Free energy of the Ising antiferromagnet in a field on the hyperkagome lattice

The infinite hyperkagome lattice has sites A to F in each cell (x,y,z). The bonds are A–B(1,0,0), A–C, A–D, A–F(0,0,−1), B–C, B–E, B–F(−1,0,−1), C–D, C–E, D–E(0,−1,0), D–F, E–F(0,1,0) and their translates, where a bare letter means cell 0. Each site has a spin + or −, and δᵢⱼ is 1 for equal spins and 0 otherwise, while uᵢ is 1 for + and 0 for −. The Boltzmann weight has a factor (2/3)^δᵢⱼ for each bond and 4^uᵢ for each site. Up to a shift of the energy's zero, that is H = −ΣJσᵢσⱼ − hΣσᵢ with βJ = −0.203 and βh = 0.693. Z sums these weights on a box of N sites with free boundaries. Bound p = lim (ln Z)/N, which is −βf per site.

Bounds are rounded outwards (lower ones down, upper ones up). Gaps and percentages come from the printed numbers.

Give the states +, − independent probabilities (9/13, 4/13) on every site. By Gibbs–Bogoliubov, p is at least any state's entropy plus its mean log weight, here 0.61724 + (194/169) ln(2/3) + (9/13) ln 4, so p ≥ 1.1115.

Order the sites by z, then y, then x, then letter, and write the weight as a product of one factor W per site, which depends on that site and on a few earlier ones, its shield. Summing over the last site turns its W into a number R(shield), and so on backwards, so each site multiplies Z by between min R and max R. Moving a positive factor from some sites in one W to their translates in another leaves p unchanged, and can make R more even. Each site is numbered 0, and its shield 1, 2, … is the first k of its list, but always includes those before the semicolon, with which it interacts.
A: F(0,0,−1); E(0,−1,0), A(−1,0,0), F(−1,0,−1), E(1,−1,0), F(1,0,−1), F(0,1,−1), F(1,1,−1), F(−1,1,−1), F(−1,0,0)
B: A(−1,0,0), F(−1,0,−1); A, E(0,−1,0), F(0,1,−1), F(−1,1,−1), E(−1,0,0), F(−1,0,0), F(0,2,−1), F(1,1,−1)
C: B, A; E(0,−1,0), F(0,1,−1), F(−1,1,−1), F(−1,0,0), E(−1,0,0), F(0,2,−1), F(1,1,−1), E(1,−1,0)
D: C, A, E(0,−1,0); F(−1,0,0), F(−1,−1,0), E(1,−1,0), F(0,−1,0), F(1,−1,0), F(1,0,−1), F(−2,0,0)
E: C, B; F(0,1,−1), F(−1,1,−1), E(−1,0,0), F(0,2,−1), F(−1,0,0), F(1,1,−1), F(−1,2,−1), F(1,2,−1)
F: D, E(0,−1,0); F(−1,0,0), F(−1,−1,0), E(1,−1,0), F(0,−1,0), E, F(1,−1,0), F(1,0,−1), F(−2,0,0)

With nothing moved, only the sites that interact with site 0 matter.
A: W = (2/3)^δ₀₁ · 4^u₀, so R(+) = 8/3 + 1 = 11/3, R(−) = 4 + 2/3 = 14/3.
B: W = (2/3)^(δ₀₁ + δ₀₂) · 4^u₀, so R(++) = 16/9 + 1 = 25/9, R(+−) = R(−+) = 8/3 + 2/3 = 10/3, R(−−) = 4 + 4/9 = 40/9.
C: W = (2/3)^(δ₀₁ + δ₀₂) · 4^u₀, so R(++) = 16/9 + 1 = 25/9, R(+−) = R(−+) = 8/3 + 2/3 = 10/3, R(−−) = 4 + 4/9 = 40/9.
D: W = (2/3)^(δ₀₁ + δ₀₂ + δ₀₃) · 4^u₀, so R(+++) = 32/27 + 1 = 59/27, R(++−) = R(+−+) = R(−++) = 16/9 + 2/3 = 22/9, R(+−−) = R(−+−) = R(−−+) = 8/3 + 4/9 = 28/9, R(−−−) = 4 + 8/27 = 116/27.
E: W = (2/3)^(δ₀₁ + δ₀₂) · 4^u₀, so R(++) = 16/9 + 1 = 25/9, R(+−) = R(−+) = 8/3 + 2/3 = 10/3, R(−−) = 4 + 4/9 = 40/9.
F: W = (2/3)^(δ₀₁ + δ₀₂) · 4^u₀, so R(++) = 16/9 + 1 = 25/9, R(+−) = R(−+) = 8/3 + 2/3 = 10/3, R(−−) = 4 + 4/9 = 40/9.
Hence 11/3 × 25/9 × 25/9 × 59/27 × 25/9 × 25/9 ≤ e^(6p) ≤ 14/3 × 40/9 × 40/9 × 116/27 × 40/9 × 40/9, and 1.027 ≤ p ≤ 1.495.

At k = 1, move factors from 1 of B to 0 of A; 2 of B to 0 of F; 2 of C to 0 of A; 2 of D to 0 of A; 1 of D to 0 of C; 3 of D to 0 of E; 2 of E to 0 of B; 1 of E to 0 of C; 1 of F to 0 of D and 2 of F to 0 of E.
A: W = (2/3)^δ₀₁ · 4^u₀ · (4/5)^u₀ · (7/9)^u₀ · (9/11)^u₀, so R(+) = 224/165 + 1 = 389/165, R(−) = 112/55 + 2/3 = 446/165.
B: W = (2/3)^(δ₀₁ + δ₀₂) · 4^u₀ · (5/4)^(u₁ + u₂) · (5/6)^u₀, so R(++) = 125/54 + 25/16 = 1675/432, R(+−) = R(−+) = 25/9 + 5/6 = 65/18, R(−−) = 10/3 + 4/9 = 34/9.
C: W = (2/3)^(δ₀₁ + δ₀₂) · 4^u₀ · (9/7)^u₂ · (9/11)^u₀ · (5/6)^u₀, so R(++) = 120/77 + 9/7 = 219/77, R(+−) = 20/11 + 2/3 = 82/33, R(−+) = 180/77 + 6/7 = 246/77, R(−−) = 30/11 + 4/9 = 314/99.
D: W = (2/3)^(δ₀₁ + δ₀₂ + δ₀₃) · 4^u₀ · (11/9)^(−u₀ + u₁ + u₂ + u₃), so R(+++) = 1.770 + 1.826 = 3.596, R(++−) = R(+−+) = R(−++) = 2.173 + 0.996 = 3.169, R(+−−) = R(−+−) = R(−−+) = 2.667 + 0.543 = 3.210, R(−−−) = 3.273 + 0.296 = 3.569.
E: W = (2/3)^(δ₀₁ + δ₀₂) · 4^u₀ · (9/11)^(2u₀) · (6/5)^(u₁ + u₂), so R(++) = 1.714 + 1.440 = 3.154, R(+−) = R(−+) = 2.142 + 0.800 = 2.942, R(−−) = 2.678 + 0.444 = 3.122.
F: W = (2/3)^(δ₀₁ + δ₀₂) · 4^u₀ · (4/5)^u₀ · (11/9)^(u₁ + u₂), so R(++) = 2.1246 + 1.4938 ≈ 3.618, R(+−) = R(−+) = 2.607 + 0.815 = 3.422, R(−−) = 3.200 + 0.444 = 3.644.
Hence, rounding outwards, 389/165 × 65/18 × 82/33 × 3.168 × 2.942 × 3.422 ≤ e^(6p) ≤ 446/165 × 1675/432 × 246/77 × 3.597 × 3.154 × 3.645, and 1.085 ≤ p ≤ 1.206.

Next, arbitrary moved factors are optimized for each side separately, the lower one by a local search. The upper bound is then the Markov entropy decomposition, which replaces the entropy per site by that of a site given its shield. Gaps are relative to Δ = p − 0.9808, the gain over uniformly random states, which is 0.158 at the midpoint of the best bounds.
k | shield states | p ≥ | p ≤ | gap/Δ | time
1 | 26 | 1.132 | 1.145 | 8.2% | 0.2 s
2 | 28 | 1.134 | 1.145 | 7.0% | 0.2 s
3 | 48 | 1.1373 | 1.1392 | 1.2% | 0.2 s
4 | 96 | 1.13829 | 1.13858 | 0.18% | 0.3 s
6 | 384 | 1.138415 | 1.138447 | 0.020% | 0.4 s
8 | 1,536 | 1.1384278 | 1.1384351 | 0.0046% | 3 s
10 | 6,144 | 1.1384299 | 1.1384320 | 0.0013% | 35 s

The Bethe approximation, 1.1415, lies 1.9% of Δ above the best upper bound. At k = 6, the upper bound is 1.495 with nothing moved, 1.1728 with one-site factors, 1.138730 with pairs, 1.138448 with triples and 1.138447 with four-site factors, as with all factors.

The local distribution that attains the k = 10 upper bound has, uncertified, ⟨δᵢⱼ⟩ = 0.499 and ⟨uᵢ⟩ = 0.675, against 0.574 and 0.692 in the product state. With the weight 4^(uᵢ) changed to w^(uᵢ), w = 800/201 gives p ≤ 1.1350675 and w = 201/50 gives p ≤ 1.1417995. As p is convex in ln w, with slope ⟨uᵢ⟩, chords to p ≥ 1.1384299 prove 0.6741 ≤ ⟨uᵢ⟩ ≤ 0.6757, averaged over sites.